Sum-rule bounds on the polarizability of AsH₂Cl

AsH₂Cl has the mirror plane yz, with z pointing from As to Cl and the AsH₂ bisector tilted by ω from −z towards +y. It has As–H = 1.54 Å, As–Cl = 2.22 Å, ∠HAsH = 91° and ω = 82°. Ĥ is the Coulomb Hamiltonian of 8 electrons (44 more are frozen) in 8 orbitals: 17a′² 18a′² 7a″² 19a′² of Hartree–Fock (RHF) in aug-cc-pVDZ, and the 4 virtual combinations spanning their coupled response to an electric field along z. Its rounded integrals define a finite-basis problem, not the continuum one. Energies are in Eh, with totals counted from E(RHF) = −2694.855 Eh. The Fock levels are 17a′ −0.525 (56% on Cl), 18a′ −0.477 (80% on Cl), 7a″ −0.444 (80% on Cl), 19a′ −0.389 (58% on As), v₁ 0.077, v₂ 0.256, v₃ 0.264 and v₄ 0.362. Percentages are uncertified weights of orbitals on sets of like atoms and, below, of vectors in excitations i → a of the RHF determinant (only the largest are listed).

ψ is the lowest of 924 ¹A′ states (in Cs). An excited state n, at ω above it, has strength s = |⟨n|Z|ψ⟩|², where Z sums the electrons' coordinates. Bound α_zz = 2Σs/ω in atomic units, from the sums m_k = Σsωᵏ, which are expectation values in ψ, and a sharp floor under ω. Bounds are rounded outwards. Widths are taken from the printed bounds; other table entries, intermediate steps and diagnostics use unrounded values.

Z takes ψ into 923 excited ¹A′ states, as 29% 17a′ → v₁, 18% 19a′ → v₂ and 17% 7a″ → v₃. The lowest (91% 19a′ → v₁) has ω ≥ Δ = 0.225. Both ψ and Δ come from an untimed diagonalization, and are then verified. The sums are m₀ = 10.8634, m₁ = 4.72469, m₂ = 2.14679 and m₃ = 1.02812. Putting every ω at Δ gives Unsöld's α_zz ≤ 2m₀/Δ = 21.727/0.225 ≈ 96.6. The mean is a₁ = m₁/m₀ = 0.43492, so by convexity α_zz ≥ 21.727/0.43492 ≈ 49.9. With the variance b₁² = m₂/m₀ − a₁² ≈ 0.00846, the worst case is a 2×2 matrix with elements a₁, b₁ and a* that has one level at Δ. That needs a* = 0.225 + 0.00846/(0.43492 − 0.225) ≈ 0.2653, so α_zz ≤ 21.727/(0.43492 − 0.00846/0.2653) ≈ 54.0. From m₃ the true element is a₂ ≈ 0.5924, and 21.727/(0.43492 − 0.00846/0.5924) ≈ 51.65 is a lower bound again. In general the sums through m_2k fix k Lanczos steps, and α_zz = 2m₀/(a₁ − b₁²/(a₂ − b₂²/…)). As the derivatives of 1/ω alternate in sign, this is too low when cut off after a_k (Gauss), and too high when closed by the a* that puts a pole at Δ (Radau):
k | a_k | b_k | a* | α_zz ≥ | ≤ | width/middle
1 | 0.4349 | 0.09199 | 0.2653 | 49.9 | 54.0 | 7.9%
2 | 0.5924 | 0.3590 | 0.6191 | 51.65 | 52.63 | 1.9%
3 | 1.024 | 0.4462 | 0.7163 | 52.12 | 52.39 | 0.52%
4 | 1.324 | 0.6616 | 0.9452 | 52.240 | 52.325 | 0.16%
5 | 1.535 | 0.8037 | 1.320 | 52.280 | 52.312 | 0.061%
6 | 1.956 | 0.8143 | 1.268 | 52.297 | 52.308 | 0.021%

The 6 steps take 3 ms. At k = 2, Gauss puts the rounded strengths 8.96 at 0.393 and 1.90 at 0.635, and Radau 1.03 at 0.225, 9.68 at 0.449 and 0.15 at 0.973. The uncertified spectrum's main lines are 2.84 at 0.382 (76% 17a′ → v₁), 1.70 at 0.421 (53% 19a′ → v₂) and 2.39 at 0.476 (77% 7a″ → v₃). Radau's pole at Δ gives 17% of its bound, and the real level 8.5% of α_zz. The upper side has 33% of the unrounded slack. The oscillator strengths sum to 2m₁ = 9.45, against 8 active electrons, and Kirkwood's continuum formula 4m₀²/8 = 59.01 is no lower bound here: it exceeds the upper one.

For comparison, coupled Hartree–Fock with all electrons and all of aug-cc-pVDZ gives α_zz = 57.1 (uncertified). At a frequency ν < 0.225, 2/ω becomes 1/(ω − ν) + 1/(ω + ν). At k = 6, the ν² coefficient of α_zz lies in [360.8, 363.6], and α_zz(ν) in:
ν | k = 1 | k = 2 | k = 6
0.068 | [51.2, 56.3] | [53.1, 54.6] | [54.041, 54.069]
0.14 | [55.7, 67.4] | [58.6, 63.1] | [61.07, 61.34]
0.2 | [63.3, 120.8] | [68.3, 97.9] | [78.5, 84.9]

Changing As–Cl from 2.22 Å, with new orbitals:
As–Cl | Δ | m₀ | a₁ | b₁ | α_zz at k = 1 | at k = 6
2.60 Å | 0.157 | 10.77 | 0.3298 | 0.125 | [65.3, 80.8] | [72.491, 72.557]
3.00 Å | 0.093 | 10.96 | 0.2248 | 0.127 | [97.4, 146.1] | [114.19, 114.33]
3.60 Å | 0.037 | 11.26 | 0.1368 | 0.122 | [164, 397] | [212.8, 214.3]

So α_zz rises at each step from 2.22 Å to 3.60 Å.